# Selected configuration interaction with a rigorous bound on everything left out: one C=O bond and one lone pair of glyoxylic acid with the three bonds at C2 in one plane

Glyoxylic acid (C₂H₂O₃, SMILES O=CC(=O)O, with its heavy atoms numbered from the left), with the three bonds at C2 in one plane. Bond lengths in Å: O1–C2 1.19. We keep 6 electrons in 5 localized RHF/6-31G orbitals, and freeze the other 32. Filled in the mean field: 1 = σ(O1–C2), 2 = π(O1–C2), 3 = p(O1). Empty: 4 = π*(O1–C2), 5 = σ*(O1–C2). The exchange integrals (pq|pq) listed below are rounded up, to keep the repulsion positive.

H = Σ h_pq E_pq + ½ Σ (pq|rs) (E_pq E_rs − δ_qr E_ps), where E_pq = a†_p↑ a_q↑ + a†_p↓ a_q↓. It is defined by these rounded integrals, in units of 5 millihartree, with h_pq = h_qp and (pq|rs) = (qp|rs) = (rs|pq). Any others are zero.
h11 = −936, h22 = −682, h33 = −738, h44 = −579, h55 = −566, h15 = −103, h24 = −108, h35 = 3
(11|11) = 182, (11|22) = 125, (11|33) = 134, (11|44) = 119, (11|55) = 153, (22|22) = 112, (22|33) = 113, (22|44) = 107, (22|55) = 114, (33|33) = 151, (33|44) = 102, (33|55) = 120, (44|44) = 113, (44|55) = 115, (55|55) = 141
(12|12) = 15, (13|13) = 15, (14|14) = 6, (15|15) = 35, (23|23) = 5, (24|24) = 35, (25|25) = 7, (34|34) = 4, (35|35) = 7, (45|45) = 9
(11|15) = 20, (11|24) = 15, (11|35) = −1, (22|15) = 13, (22|24) = 16, (22|35) = −1, (33|15) = 32, (33|24) = 34, (33|35) = −1, (44|15) = 3, (44|24) = 2, (55|15) = 12, (55|24) = 8, (55|35) = −1
(12|14) = 2, (12|25) = 1, (12|45) = 10, (13|35) = 7, (14|25) = 6, (15|24) = 26, (15|35) = −1, (23|34) = 4, (25|45) = −1

Proved bounds are rounded outwards, and the gaps between them come from the printed numbers. Means, estimates and other approximate numbers below are rounded one at a time, so a list of them can miss its exact total in the last digit, and one that shows as zero may just be small.

Let E be the lowest energy of 6 electrons with total spin 0. Diagonalizing H among a few configurations gives an upper bound, and second-order perturbation theory estimates what the others add. The aim is to turn that estimate into a lower bound, without using any matrix element between two of the others. Write n1 = E_11, T12 = E_12 + E_21 and so on.

## A cheap bound that depends only on the occupations

Let δn = n − (2, 2, 2, 0, 0), and let X_pq be δn_p for p = q and T_pq for p < q. Let W = ½ Σ (pq|rs) X_pq X_rs, summed over p ≤ q and r ≤ s. Then H − W is a one-electron operator, which is h plus the mean field's Hartree potential, less its Hartree energy and the self-interaction ½ Σ (pr|rq) E_pq:
H − W = −2943 − 180.5 δn1 − 69 δn2 − 33 δn3 − 6.5 δn4 + 108.5 δn5 + 0.5 T13 + 7 T15 + 10.5 T24 − 2 T35
Completing the square on each T in W leaves a screened repulsion between the δn alone. Rounded, with its diagonal lowered until an exact Cholesky factorization shows that W − W′ is a sum of squares, it is
W′ = 84.5 δn1² + 51 δn2² + 56.5 δn3² + 55.5 δn4² + 67.5 δn5² + 117 δn1 δn2 + 116 δn1 δn3 + 117 δn1 δn4 + 146 δn1 δn5 + 97 δn2 δn3 + 106 δn2 δn4 + 110 δn2 δn5 + 99 δn3 δn4 + 110 δn3 δn5 + 114 δn4 δn5
Squaring a_p ± a_q and its adjoint shows that ±T_pq is at most n_p + n_q, at most 4 − n_p − n_q, and so at most 2. Bound each T in H − W by the first of these if the mean field puts fewer than two electrons in p and q, by the second if it puts more, and otherwise by 2. Then H ≥ M, where
M = −2982 − 180 δn1 − 69 δn2 − 32.5 δn3 − 6.5 δn4 + 108.5 δn5 + W′

From here on, write the occupations in a row, and measure energies from that of the mean-field determinant 22200, which is −2849. M is −133 there, so it is a poor bound by itself. But it is positive for most occupations, and only six of the 45 ways to occupy the orbitals with this spin have M ≤ 0:
22200: −133, 22110: −94, 22020: −29, 21210: −70, 21120: −28, 20220: −6

## Completing the square on the coupling

Let P project on some chosen occupations, with all their spin couplings, and Q on the rest. Take an energy L below the M of all the rest, and let D = Q (M − L) Q and C = Q H P. Then
H − L = (D + C)† D⁻¹ (D + C) + Q (H − M) Q + [P (H − L) P − C† D⁻¹ C].
The first two terms are nonnegative, so E ≥ L whenever the small matrix in brackets is. That matrix is second-order perturbation theory, with M in its denominators in place of the true energies. In each round below, the matrix in brackets was checked to be positive in exact arithmetic, and the upper bound, which is the lowest eigenvalue of PHP rounded up, was checked too. We stop if the two bounds differ by less than 1 millihartree plus 12% of the upper bound's size. Start with P as the occupations just listed.

## Round 1

P has six states. The upper bound is −7.56, and the highest L that works is −17.27. The lowest eigenvector x of the matrix in brackets has its main weights of about 0.97 on 22200 and 0.03 on 20220.
For the main occupations outside P, the table shows the length v of the part of Hx that has them, the mean energy H̄ of that part, and how much it lowers the energy of x in perturbation theory and in the bound. The table has up to ten of them, those for which its last column is largest.

| occupations | v | H̄ | M | v²/(H̄ − L) | v²/(M − L) |
| --- | --- | --- | --- | --- | --- |
| 22101 | 2.78 | 166.0 | 22 | 0.04 | 0.20 |
| 22002 | 6.71 | 370.0 | 205 | 0.12 | 0.20 |
| 20202 | 5.43 | 357.0 | 256 | 0.08 | 0.11 |
| 12201 | 3.57 | 342.0 | 161.5 | 0.04 | 0.07 |
| 12021 | 1.46 | 505.0 | 271.5 | 0.00 | 0.01 |
| 11211 | 41.10 | 447.6 | 228.5 | 3.63 | 6.87 |
| 10221 | 2.41 | 504.0 | 296.5 | 0.01 | 0.02 |
| 02220 | 3.21 | 427.0 | 306 | 0.02 | 0.03 |
| 02202 | 34.44 | 631.0 | 468 | 1.83 | 2.44 |
| 00222 | 5.94 | 796.0 | 611 | 0.04 | 0.06 |

Summed over everything outside P, with unrounded values, the energy of x is lowered by about 5.83 in perturbation theory and by 10.03 in the bound.
In the table, the difference is largest for 11211, so move that into P.

## Round 2

P has eight states. The upper bound is −11.02, and the highest L that works is −14.07. The lowest eigenvector x of the matrix in brackets has its main weights of about 0.95 on 22200 and 0.04 on 20220.

| occupations | v | H̄ | M | v²/(H̄ − L) | v²/(M − L) |
| --- | --- | --- | --- | --- | --- |
| 22101 | 2.76 | 166.0 | 22 | 0.04 | 0.21 |
| 22002 | 6.66 | 370.0 | 205 | 0.12 | 0.20 |
| 20202 | 6.69 | 357.0 | 256 | 0.12 | 0.17 |
| 20022 | 1.47 | 571.0 | 340 | 0.00 | 0.01 |
| 12201 | 2.28 | 342.0 | 161.5 | 0.01 | 0.03 |
| 12021 | 1.86 | 505.0 | 271.5 | 0.01 | 0.01 |
| 10221 | 5.59 | 504.0 | 296.5 | 0.06 | 0.10 |
| 02220 | 4.34 | 427.0 | 306 | 0.04 | 0.06 |
| 02202 | 31.60 | 631.0 | 468 | 1.55 | 2.07 |
| 00222 | 10.65 | 796.0 | 611 | 0.14 | 0.18 |

Summed over everything outside P, with unrounded values, the energy of x is lowered by about 2.10 in perturbation theory and by 3.05 in the bound.
In the table, the difference is largest for 22101 and 02202, so move those into P.

## Round 3

P has ten states. The upper bound is −12.61, and the highest L that works is −13.35. The lowest eigenvector x of the matrix in brackets has its main weights of about 0.95 on 22200 and 0.04 on 20220.

Summed over everything outside P, with unrounded values, the energy of x is lowered by about 0.51 in perturbation theory and by 0.75 in the bound.
The two bounds are now close, so stop here.

## Result

So −2862.35 ≤ E ≤ −2861.61 is proved for this Hamiltonian. The window is 0.74 wide (about 3.7 millihartree), against the 12.61 by which the upper bound lies below the mean-field determinant. Diagonalizing in floating point gives E ≈ −2862.10, which isn't part of the proof.

# The same method for one C=O bond and one lone pair of glyoxylic acid with the three bonds at C2 each 8° out of plane

Glyoxylic acid (C₂H₂O₃, SMILES O=CC(=O)O, with its heavy atoms numbered from the left), with the three bonds at C2 each 8° out of plane. Bond lengths in Å: O1–C2 1.19. We keep 6 electrons in 5 localized RHF/6-31G orbitals, and freeze the other 32. Filled in the mean field: 1 = σ(O1–C2), 2 = π(O1–C2), 3 = p(O1). Empty: 4 = π*(O1–C2), 5 = σ*(O1–C2). The exchange integrals (pq|pq) listed below are rounded up, to keep the repulsion positive.

H = Σ h_pq E_pq + ½ Σ (pq|rs) (E_pq E_rs − δ_qr E_ps), where E_pq = a†_p↑ a_q↑ + a†_p↓ a_q↓. It is defined by these rounded integrals, in units of 5 millihartree, with h_pq = h_qp and (pq|rs) = (qp|rs) = (rs|pq). Any others are zero.
h11 = −937, h22 = −680, h33 = −738, h44 = −581, h55 = −565, h12 = 3, h14 = −4, h15 = −102, h24 = −108, h25 = 4, h35 = 3, h45 = −8
(11|11) = 182, (11|22) = 124, (11|33) = 135, (11|44) = 119, (11|55) = 153, (22|22) = 111, (22|33) = 112, (22|44) = 107, (22|55) = 114, (33|33) = 152, (33|44) = 103, (33|55) = 120, (44|44) = 114, (44|55) = 115, (55|55) = 141
(12|12) = 15, (13|13) = 15, (14|14) = 6, (15|15) = 35, (23|23) = 5, (24|24) = 35, (25|25) = 7, (34|34) = 4, (35|35) = 7, (45|45) = 9
(11|12) = −1, (11|14) = 1, (11|15) = 20, (11|24) = 15, (11|25) = −1, (11|35) = −1, (11|45) = 1, (22|15) = 13, (22|24) = 16, (22|25) = −1, (22|35) = −1, (22|45) = 1, (33|12) = −1, (33|14) = 1, (33|15) = 32, (33|24) = 34, (33|25) = −1, (33|35) = −1, (33|45) = 2, (44|12) = 1, (44|15) = 3, (44|24) = 2, (44|25) = −1, (44|45) = 1, (55|14) = 1, (55|15) = 12, (55|24) = 8, (55|25) = −1, (55|35) = −1, (55|45) = 1
(12|14) = 2, (12|15) = −1, (12|24) = −2, (12|25) = 1, (12|45) = 10, (13|35) = 7, (14|15) = 1, (14|24) = 1, (14|25) = 6, (15|24) = 26, (15|45) = 1, (23|34) = 4, (24|45) = 1, (25|45) = −1

Let E be the lowest energy of 6 electrons with total spin 0.

## A cheap bound that depends only on the occupations

Let δn = n − (2, 2, 2, 0, 0), and let X_pq be δn_p for p = q and T_pq for p < q. Let W = ½ Σ (pq|rs) X_pq X_rs, summed over p ≤ q and r ≤ s. Then H − W is a one-electron operator, which is h plus the mean field's Hartree potential, less its Hartree energy and the self-interaction ½ Σ (pr|rq) E_pq:
H − W = −2945 − 181.5 δn1 − 72.5 δn2 − 31.5 δn3 − 7 δn4 + 109.5 δn5 − T12 + 8 T15 + 10.5 T24 − T25 − 2 T35 − 1.5 T45
Completing the square on each T in W leaves a screened repulsion between the δn alone. Rounded, with its diagonal lowered until an exact Cholesky factorization shows that W − W′ is a sum of squares, it is
W′ = 83.5 δn1² + 51 δn2² + 57 δn3² + 56 δn4² + 66 δn5² + 116 δn1 δn2 + 115 δn1 δn3 + 116 δn1 δn4 + 143 δn1 δn5 + 95 δn2 δn3 + 105 δn2 δn4 + 109 δn2 δn5 + 100 δn3 δn4 + 108 δn3 δn5 + 112 δn4 δn5
Squaring a_p ± a_q and its adjoint shows that ±T_pq is at most n_p + n_q, at most 4 − n_p − n_q, and so at most 2. Bound each T in H − W by the first of these if the mean field puts fewer than two electrons in p and q, by the second if it puts more, and otherwise by 2. Then H ≥ M, where
M = −2988 − 180.5 δn1 − 71.5 δn2 − 31.5 δn3 − 8.5 δn4 + 108 δn5 + W′

From here on, write the occupations in a row, and measure energies from that of the mean-field determinant 22200, which is −2851. M is −137 there, so it is a poor bound by itself. But it is positive for most occupations, and only six of the 45 ways to occupy the orbitals with this spin have M ≤ 0:
22200: −137, 22110: −101, 22020: −39, 21210: −72, 21120: −34, 20220: −3

## Completing the square on the coupling

In each round below, the matrix in brackets was checked to be positive in exact arithmetic, and the upper bound, which is the lowest eigenvalue of PHP rounded up, was checked too. Start with P as the occupations just listed.

## Round 1

P has six states. The upper bound is −7.31, and the highest L that works is −17.17. The lowest eigenvector x of the matrix in brackets has its main weights of about 0.97 on 22200 and 0.03 on 20220.

| occupations | v | H̄ | M | v²/(H̄ − L) | v²/(M − L) |
| --- | --- | --- | --- | --- | --- |
| 22101 | 2.80 | 166.0 | 17.5 | 0.04 | 0.23 |
| 22002 | 6.71 | 371.0 | 202 | 0.12 | 0.21 |
| 20202 | 5.50 | 364.0 | 254 | 0.08 | 0.11 |
| 12201 | 1.88 | 344.0 | 158 | 0.01 | 0.02 |
| 11220 | 1.49 | 290.0 | 130.5 | 0.01 | 0.02 |
| 11211 | 41.24 | 451.8 | 226 | 3.63 | 6.99 |
| 10221 | 2.31 | 510.0 | 298 | 0.01 | 0.02 |
| 02220 | 3.29 | 430.0 | 301 | 0.02 | 0.03 |
| 02202 | 34.49 | 635.0 | 466 | 1.82 | 2.46 |
| 00222 | 5.70 | 802.0 | 612 | 0.04 | 0.05 |

Summed over everything outside P, with unrounded values, the energy of x is lowered by about 5.80 in perturbation theory and by 10.17 in the bound.
In the table, the difference is largest for 11211, so move that into P.

## Round 2

P has eight states. The upper bound is −10.76, and the highest L that works is −13.86. The lowest eigenvector x of the matrix in brackets has its main weights of about 0.96 on 22200 and 0.03 on 20220.

| occupations | v | H̄ | M | v²/(H̄ − L) | v²/(M − L) |
| --- | --- | --- | --- | --- | --- |
| 22101 | 2.78 | 166.0 | 17.5 | 0.04 | 0.25 |
| 22002 | 6.67 | 371.0 | 202 | 0.12 | 0.21 |
| 20202 | 6.75 | 364.0 | 254 | 0.12 | 0.17 |
| 20022 | 1.43 | 570.0 | 328 | 0.00 | 0.01 |
| 12021 | 1.87 | 505.0 | 262 | 0.01 | 0.01 |
| 11220 | 1.64 | 290.0 | 130.5 | 0.01 | 0.02 |
| 10221 | 5.42 | 510.0 | 298 | 0.06 | 0.09 |
| 02220 | 4.42 | 430.0 | 301 | 0.04 | 0.06 |
| 02202 | 31.65 | 635.0 | 466 | 1.54 | 2.09 |
| 00222 | 10.41 | 802.0 | 612 | 0.13 | 0.17 |

Summed over everything outside P, with unrounded values, the energy of x is lowered by about 2.09 in perturbation theory and by 3.10 in the bound.
In the table, the difference is largest for 22101 and 02202, so move those into P.

## Round 3

P has ten states. The upper bound is −12.35, and the highest L that works is −13.10. The lowest eigenvector x of the matrix in brackets has its main weights of about 0.95 on 22200 and 0.03 on 20220.

Summed over everything outside P, with unrounded values, the energy of x is lowered by about 0.50 in perturbation theory and by 0.76 in the bound.
The two bounds are now close, so stop here.

## Result

So −2864.10 ≤ E ≤ −2863.35 is proved for this Hamiltonian. The window is 0.75 wide (about 3.8 millihartree), against the 12.35 by which the upper bound lies below the mean-field determinant. Diagonalizing in floating point gives E ≈ −2863.83, which isn't part of the proof.

# The same method for one C=O bond and one lone pair of glyoxylic acid with the three bonds at C2 each 24° out of plane

Glyoxylic acid (C₂H₂O₃, SMILES O=CC(=O)O, with its heavy atoms numbered from the left), with the three bonds at C2 each 24° out of plane. Bond lengths in Å: O1–C2 1.19. We keep 6 electrons in 5 localized RHF/6-31G orbitals, and freeze the other 32. Filled in the mean field: 1 = σ(O1–C2), 2 = π(O1–C2), 3 = p(O1). Empty: 4 = π*(O1–C2), 5 = σ*(O1–C2). The exchange integrals (pq|pq) listed below are rounded up, to keep the repulsion positive.

H = Σ h_pq E_pq + ½ Σ (pq|rs) (E_pq E_rs − δ_qr E_ps), where E_pq = a†_p↑ a_q↑ + a†_p↓ a_q↓. It is defined by these rounded integrals, in units of 5 millihartree, with h_pq = h_qp and (pq|rs) = (qp|rs) = (rs|pq). Any others are zero.
h11 = −938, h22 = −668, h33 = −742, h44 = −593, h55 = −555, h12 = 6, h13 = −1, h14 = −10, h15 = −99, h23 = −1, h24 = −108, h25 = 11, h34 = −1, h35 = 4, h45 = −18
(11|11) = 184, (11|22) = 122, (11|33) = 137, (11|44) = 120, (11|55) = 152, (22|22) = 107, (22|33) = 109, (22|44) = 108, (22|55) = 111, (33|33) = 156, (33|44) = 106, (33|55) = 118, (44|44) = 115, (44|55) = 115, (55|55) = 139
(12|12) = 14, (13|13) = 15, (14|14) = 6, (15|15) = 35, (23|23) = 5, (24|24) = 37, (25|25) = 7, (34|34) = 4, (35|35) = 7, (45|45) = 9
(11|12) = −2, (11|14) = 3, (11|15) = 21, (11|24) = 16, (11|25) = −3, (11|35) = −1, (11|45) = 3, (22|15) = 11, (22|24) = 12, (22|25) = −3, (22|35) = −1, (22|45) = 3, (33|12) = −2, (33|14) = 2, (33|15) = 33, (33|24) = 35, (33|25) = −2, (33|35) = −1, (33|45) = 4, (44|12) = 2, (44|15) = 6, (44|24) = 4, (44|25) = −1, (44|45) = 3, (55|12) = −1, (55|14) = 2, (55|15) = 10, (55|24) = 7, (55|25) = −2, (55|35) = −1, (55|45) = 2
(12|14) = 3, (12|15) = −3, (12|24) = −4, (12|25) = 1, (12|45) = 9, (13|35) = 7, (14|15) = 2, (14|24) = 2, (14|25) = 5, (14|45) = 1, (15|24) = 26, (15|25) = −1, (15|45) = 2, (23|34) = 4, (24|45) = 1, (25|45) = −1

Let E be the lowest energy of 6 electrons with total spin 0.

## A cheap bound that depends only on the occupations

Let δn = n − (2, 2, 2, 0, 0), and let X_pq be δn_p for p = q and T_pq for p < q. Let W = ½ Σ (pq|rs) X_pq X_rs, summed over p ≤ q and r ≤ s. Then H − W is a one-electron operator, which is h plus the mean field's Hartree potential, less its Hartree energy and the self-interaction ½ Σ (pr|rq) E_pq:
H − W = −2941 − 179 δn1 − 77 δn2 − 31.5 δn3 − 10.5 δn4 + 108.5 δn5 − 1.5 T12 − T13 − 0.5 T14 + 11 T15 − T23 + 7 T24 − 1.5 T25 − T34 − T35 − 1.5 T45
Completing the square on each T in W leaves a screened repulsion between the δn alone. Rounded, with its diagonal lowered until an exact Cholesky factorization shows that W − W′ is a sum of squares, it is
W′ = 80.5 δn1² + 49.5 δn2² + 58 δn3² + 56 δn4² + 65 δn5² + 111 δn1 δn2 + 115 δn1 δn3 + 116 δn1 δn4 + 139 δn1 δn5 + 95 δn2 δn3 + 105 δn2 δn4 + 105 δn2 δn5 + 100 δn3 δn4 + 107 δn3 δn5 + 113 δn4 δn5
Squaring a_p ± a_q and its adjoint shows that ±T_pq is at most n_p + n_q, at most 4 − n_p − n_q, and so at most 2. Bound each T in H − W by the first of these if the mean field puts fewer than two electrons in p and q, by the second if it puts more, and otherwise by 2. Then H ≥ M, where
M = −2985 − 176.5 δn1 − 74.5 δn2 − 29.5 δn3 − 12 δn4 + 107 δn5 + W′

From here on, write the occupations in a row, and measure energies from that of the mean-field determinant 22200, which is −2845. M is −140 there, so it is a poor bound by itself. But it is positive for most occupations, and only six of the 45 ways to occupy the orbitals with this spin have M ≤ 0:
22200: −140, 22110: −108.5, 22020: −49, 21210: −77, 21120: −43.5, 20220: −13

## Completing the square on the coupling

In each round below, the matrix in brackets was checked to be positive in exact arithmetic, and the upper bound, which is the lowest eigenvalue of PHP rounded up, was checked too. Start with P as the occupations just listed.

## Round 1

P has six states. The upper bound is −8.45, and the highest L that works is −18.25. The lowest eigenvector x of the matrix in brackets has its main weights of about 0.97 on 22200 and 0.03 on 20220.

| occupations | v | H̄ | M | v²/(H̄ − L) | v²/(M − L) |
| --- | --- | --- | --- | --- | --- |
| 22101 | 1.53 | 168.0 | 12.5 | 0.01 | 0.08 |
| 22002 | 6.72 | 381.0 | 197 | 0.11 | 0.21 |
| 20202 | 5.34 | 368.0 | 261 | 0.07 | 0.10 |
| 12201 | 2.55 | 341.0 | 150 | 0.02 | 0.04 |
| 11220 | 3.26 | 277.0 | 110 | 0.04 | 0.08 |
| 11211 | 40.41 | 450.3 | 216 | 3.49 | 6.97 |
| 02220 | 3.22 | 417.0 | 271 | 0.02 | 0.04 |
| 02211 | 2.77 | 521.0 | 354 | 0.01 | 0.02 |
| 02202 | 34.44 | 631.0 | 453 | 1.83 | 2.52 |
| 00222 | 6.06 | 791.0 | 592 | 0.05 | 0.06 |

Summed over everything outside P, with unrounded values, the energy of x is lowered by about 5.68 in perturbation theory and by 10.18 in the bound.
In the table, the difference is largest for 11211, so move that into P.

## Round 2

P has eight states. The upper bound is −11.72, and the highest L that works is −14.81. The lowest eigenvector x of the matrix in brackets has its main weights of about 0.95 on 22200 and 0.04 on 20220.

| occupations | v | H̄ | M | v²/(H̄ − L) | v²/(M − L) |
| --- | --- | --- | --- | --- | --- |
| 22101 | 1.53 | 168.0 | 12.5 | 0.01 | 0.09 |
| 22002 | 6.66 | 381.0 | 197 | 0.11 | 0.21 |
| 20202 | 6.37 | 368.0 | 261 | 0.11 | 0.15 |
| 12201 | 3.88 | 341.0 | 150 | 0.04 | 0.09 |
| 11220 | 3.41 | 277.0 | 110 | 0.04 | 0.09 |
| 10221 | 3.89 | 499.0 | 283 | 0.03 | 0.05 |
| 02220 | 4.12 | 417.0 | 271 | 0.04 | 0.06 |
| 02211 | 2.82 | 521.0 | 354 | 0.01 | 0.02 |
| 02202 | 31.37 | 631.0 | 453 | 1.52 | 2.10 |
| 00222 | 10.84 | 791.0 | 592 | 0.15 | 0.19 |

Summed over everything outside P, with unrounded values, the energy of x is lowered by about 2.10 in perturbation theory and by 3.12 in the bound.
In the table, the difference is largest for 02202, so move that into P.

## Round 3

P has nine states. The upper bound is −13.25, and the highest L that works is −14.27. The lowest eigenvector x of the matrix in brackets has its main weights of about 0.95 on 22200 and 0.04 on 20220.

Summed over everything outside P, with unrounded values, the energy of x is lowered by about 0.61 in perturbation theory and by 1.06 in the bound.
The two bounds are now close, so stop here.

## Result

So −2859.27 ≤ E ≤ −2858.25 is proved for this Hamiltonian. The window is 1.02 wide (about 5.1 millihartree), against the 13.25 by which the upper bound lies below the mean-field determinant. Diagonalizing in floating point gives E ≈ −2858.82, which isn't part of the proof.